Self-gravitating matter in 2D: 19 fermions (10 up, 9 down)

In the 2D continuum, with ħ = G = m = 1, 19 fermions (10 up, 9 down) have H = Σ pᵢ²/2 − Σ 1/rᵢⱼ, with 171 pairs. Bound the lowest energy E at zero total momentum.

Final and intermediate bounds are rounded outwards (lower ones down, upper ones up). Gaps come from the printed bounds.

1. Pairs. Since Σ pᵢ² = Σ (pᵢ − pⱼ)²/19, H is 2/19 of a sum over pairs of −∇² − 19/(2r), whose lowest even and odd levels are −361/4 and −361/36. Ignoring the Pauli principle, E ≥ −18·(361/4) = −1624.5.
The swaps of internal states sum to at least the total content (column − row) of the Young diagram with rows 10, 9, which is 45 + 27 = 72. So on average at least 243/2 pairs are odd in space, and E ≥ −(2/19)((99/2)(361/4) + (243/2)(361/36)) = −598.5.

2. Each particle as a nucleus. Following Lévy-Leblond, H = Σᵢ Σⱼ (pⱼ²/36 − 1/(2rᵢⱼ)) over j ≠ i. For each i the other 18 are independent fermions with levels −9/(4n²), where n = 1/2, 3/2, 5/2, … has 1, 3, 5, … orbitals.
For ten choices of i they fill the shells as 2, 6, 10, and Σ 1/n² = 2/(1/4) + 6/(9/4) + 10/(25/4) = 184/15.
For nine choices of i they fill the shells as 2, 6, 9, 1, and Σ 1/n² = 2/(1/4) + 6/(9/4) + 9/(25/4) + 1/(49/4) = 44792/3675.
So E ≥ −(9/4)·(10·(184/15) + 9·(44792/3675)) ≥ −522.9.

3. A determinant. Fill the unit oscillator's orbitals, labelled by right and left circular quanta: (0,0) (1,0) (0,1) (2,0) (1,1) (0,2) (3,0) (2,1) (1,2) (0,3) for spin up; (0,0) (1,0) (0,1) (2,0) (1,1) (0,2) (3,0) (2,1) (1,2) for spin down. The pair distribution follows from the form factors ⟨a|e^(ik·r)|b⟩, quoted without e^(−x/2), where x = k²/2. Each mode contributes the Laguerre polynomial Lₙ(y) on the diagonal, and the squared modulus (m!/n!)y^(n−m)[Lₘ^(n−m)(y)]² between m < n quanta, with y = x/2.
The diagonal form factors sum to 19 − 37x/2 + 37x²/8 − 5x³/16, whose square is 361 − 703x + 518x² − 183x³ + 2109x⁴/64 − 185x⁵/64 + 25x⁶/256.
Exchange removes the sum of all squared moduli, 10 + 10x² − 5x³ + 25x⁴/12 − x⁵/3 + x⁶/36 (spin up) and 9 + 31x²/4 − 7x³/2 + 287x⁴/192 − 47x⁵/192 + 49x⁶/2304 (spin down).
Halving the rest, Σ⟨e^(ik·rᵢⱼ)⟩ = (171 − 703x/2 + 2001x²/8 − 349x³/4 + 235x⁴/16 − 37x⁵/32 + 7x⁶/288)e^(−x). By Fourier transformation, xʲe^(−x) adds to ⟨rˢ⟩ the Gaussian's value times (−s/2)(1 − s/2)…(j − 1 − s/2).
In Σ⟨1/rᵢⱼ⟩ the powers of x count as 1, 1/2, 3/4, 15/8, … times √(π/2), which gives (171 − 703/4 + 6003/32 − 5235/32 + 24675/256 − 34965/1024 + 8085/2048)·√(π/2) ≥ 107.08.
No particle can lose a quantum, so the centre of mass is in its ground state, and the relative motion has the oscillator energy 37 + 18 = 55, half of it kinetic.
The best dilation gives E ≤ −107.08²/110 ≤ −104.2. Jensen's inequality with Σ⟨rᵢⱼ²⟩ = 1045 would have given only −171³/(1045·110) ≤ −43.4.

Result: −522.9 ≤ E ≤ −104.2. Relative to the trial state's total binding, 104.2, the gaps are 1459% (pairs), 474% (even and odd pairs) and 402% (Lévy-Leblond). As bosons in one Gaussian, the 19 would reach −(171·√(π/2))²/36 ≤ −1275.8, so the Pauli principle costs at least 752.9.

Second case. With ħ = G = m = 1, 19 fermions with 5, 5, 5 and 4 in four internal states have H = Σ pᵢ²/2 − Σ 1/rᵢⱼ, with 171 pairs.

1. Pairs. Since Σ pᵢ² = Σ (pᵢ − pⱼ)²/19, H is 2/19 of a sum over pairs of −∇² − 19/(2r), whose lowest even and odd levels are −361/4 and −361/36. Ignoring the Pauli principle, E ≥ −18·(361/4) = −1624.5.
The swaps of internal states sum to at least the total content (column − row) of the Young diagram with rows 5, 5, 5, 4, which is 10 + 5 + 0 − 6 = 9. So on average at least 90 pairs are odd in space, and E ≥ −(2/19)(81·(361/4) + 90·(361/36)) = −864.5.

2. Each particle as a nucleus. Following Lévy-Leblond, H = Σᵢ Σⱼ (pⱼ²/36 − 1/(2rᵢⱼ)) over j ≠ i. For each i the other 18 are independent fermions with levels −9/(4n²), where n = 1/2, 3/2, 5/2, … has 1, 3, 5, … orbitals.
For 15 choices of i they fill the shells as 4, 12, 2, and Σ 1/n² = 4/(1/4) + 12/(9/4) + 2/(25/4) = 1624/75.
For four choices of i they fill the shells as 4, 11, 3, and Σ 1/n² = 4/(1/4) + 11/(9/4) + 3/(25/4) = 4808/225.
So E ≥ −(9/4)·(15·(1624/75) + 4·(4808/225)) ≥ −923.2.

3. A determinant. Fill the unit oscillator's orbitals, labelled by right and left circular quanta: (0,0) (1,0) (0,1) (2,0) (1,1) for three internal states; (0,0) (1,0) (0,1) (1,1) for one internal state. The squared form factors between different orbitals are x/2 for (0,0)(1,0), (0,0)(0,1); x²/8 for (0,0)(2,0); x²/4 for (0,0)(1,1), (1,0)(0,1); x − x²/2 + x³/16 for (1,0)(2,0); x/2 − x²/2 + x³/8 for (1,0)(1,1), (0,1)(1,1); x³/16 for (0,1)(2,0); x²/2 − x³/4 + x⁴/32 for (2,0)(1,1).
The diagonal form factors sum to 19 − 11x + 11x²/8, whose square is 361 − 418x + 693x²/4 − 121x³/4 + 121x⁴/64.
Exchange removes the sum of all squared moduli, 5 + 5x²/2 − x³/2 + 9x⁴/64 (each of three internal states) and 4 + x² + x⁴/16 (one internal state).
Halving the rest, Σ⟨e^(ik·rᵢⱼ)⟩ = (171 − 209x + 659x²/8 − 115x³/8 + 45x⁴/64)e^(−x).
In Σ⟨1/rᵢⱼ⟩ the powers of x count as 1, 1/2, 3/4, 15/8, … times √(π/2), which gives (171 − 209/2 + 1977/32 − 1725/64 + 4725/1024)·√(π/2) ≥ 132.77.
No particle can lose a quantum, so the centre of mass is in its ground state, and the relative motion has the oscillator energy 22 + 18 = 40, half of it kinetic.
The best dilation gives E ≤ −132.77²/80 ≤ −220.3. Jensen's inequality with Σ⟨rᵢⱼ²⟩ = 760 would have given only −171³/(760·80) ≤ −82.2.

Result: −864.5 ≤ E ≤ −220.3. Relative to the trial state's total binding, 220.3, the gaps are 637% (pairs), 292% (even and odd pairs) and 319% (Lévy-Leblond). As bosons in one Gaussian, the 19 would reach −(171·√(π/2))²/36 ≤ −1275.8, so the Pauli principle costs at least 411.3.

Third case. With ħ = G = m = 1, 19 fermions with 4, 3, 3, 3, 3 and 3 in six internal states have H = Σ pᵢ²/2 − Σ 1/rᵢⱼ, with 171 pairs.

1. Pairs. Since Σ pᵢ² = Σ (pᵢ − pⱼ)²/19, H is 2/19 of a sum over pairs of −∇² − 19/(2r), whose lowest even and odd levels are −361/4 and −361/36. Ignoring the Pauli principle, E ≥ −18·(361/4) = −1624.5.
The swaps of internal states sum to at least the total content (column − row) of the Young diagram with rows 4, 3, 3, 3, 3, 3, which is 6 + 0 − 3 − 6 − 9 − 12 = −24. So on average at least 147/2 pairs are odd in space, and E ≥ −(2/19)((195/2)(361/4) + (147/2)(361/36)) = −6023/6 ≥ −1003.9.

2. Each particle as a nucleus. Following Lévy-Leblond, H = Σᵢ Σⱼ (pⱼ²/36 − 1/(2rᵢⱼ)) over j ≠ i. For each i the other 18 are independent fermions with levels −9/(4n²), where n = 1/2, 3/2, 5/2, … has 1, 3, 5, … orbitals.
For 19 choices of i they fill the shells as 6, 12, and Σ 1/n² = 6/(1/4) + 12/(9/4) = 88/3.
So E ≥ −(9/4)·(19·(88/3)) = −1254.

3. A determinant. Fill the unit oscillator's orbitals, labelled by right and left circular quanta: (0,0) (1,0) (0,1) (1,1) for one internal state; (0,0) (1,0) (0,1) for five internal states. The squared form factors between different orbitals are x/2 for (0,0)(1,0), (0,0)(0,1); x²/4 for (0,0)(1,1), (1,0)(0,1); x/2 − x²/2 + x³/8 for (1,0)(1,1), (0,1)(1,1).
The diagonal form factors sum to 19 − 7x + x²/4, whose square is 361 − 266x + 117x²/2 − 7x³/2 + x⁴/16.
Exchange removes the sum of all squared moduli, 4 + x² + x⁴/16 (one internal state) and 3 + x² (each of five internal states).
Halving the rest, Σ⟨e^(ik·rᵢⱼ)⟩ = (171 − 133x + 105x²/4 − 7x³/4)e^(−x).
In Σ⟨1/rᵢⱼ⟩ the powers of x count as 1, 1/2, 3/4, 15/8 times √(π/2), which gives (171 − 133/2 + 315/16 − 105/32)·√(π/2) ≥ 151.53.
No particle can lose a quantum, so the centre of mass is in its ground state, and the relative motion has the oscillator energy 14 + 18 = 32, half of it kinetic.
The best dilation gives E ≤ −151.53²/64 ≤ −358.7. Jensen's inequality with Σ⟨rᵢⱼ²⟩ = 608 would have given only −171³/(608·64) ≤ −128.5.

Result: −1003.9 ≤ E ≤ −358.7. Relative to the trial state's total binding, 358.7, the gaps are 353% (pairs), 180% (even and odd pairs) and 250% (Lévy-Leblond). As bosons in one Gaussian, the 19 would reach −(171·√(π/2))²/36 ≤ −1275.8, so the Pauli principle costs at least 271.9.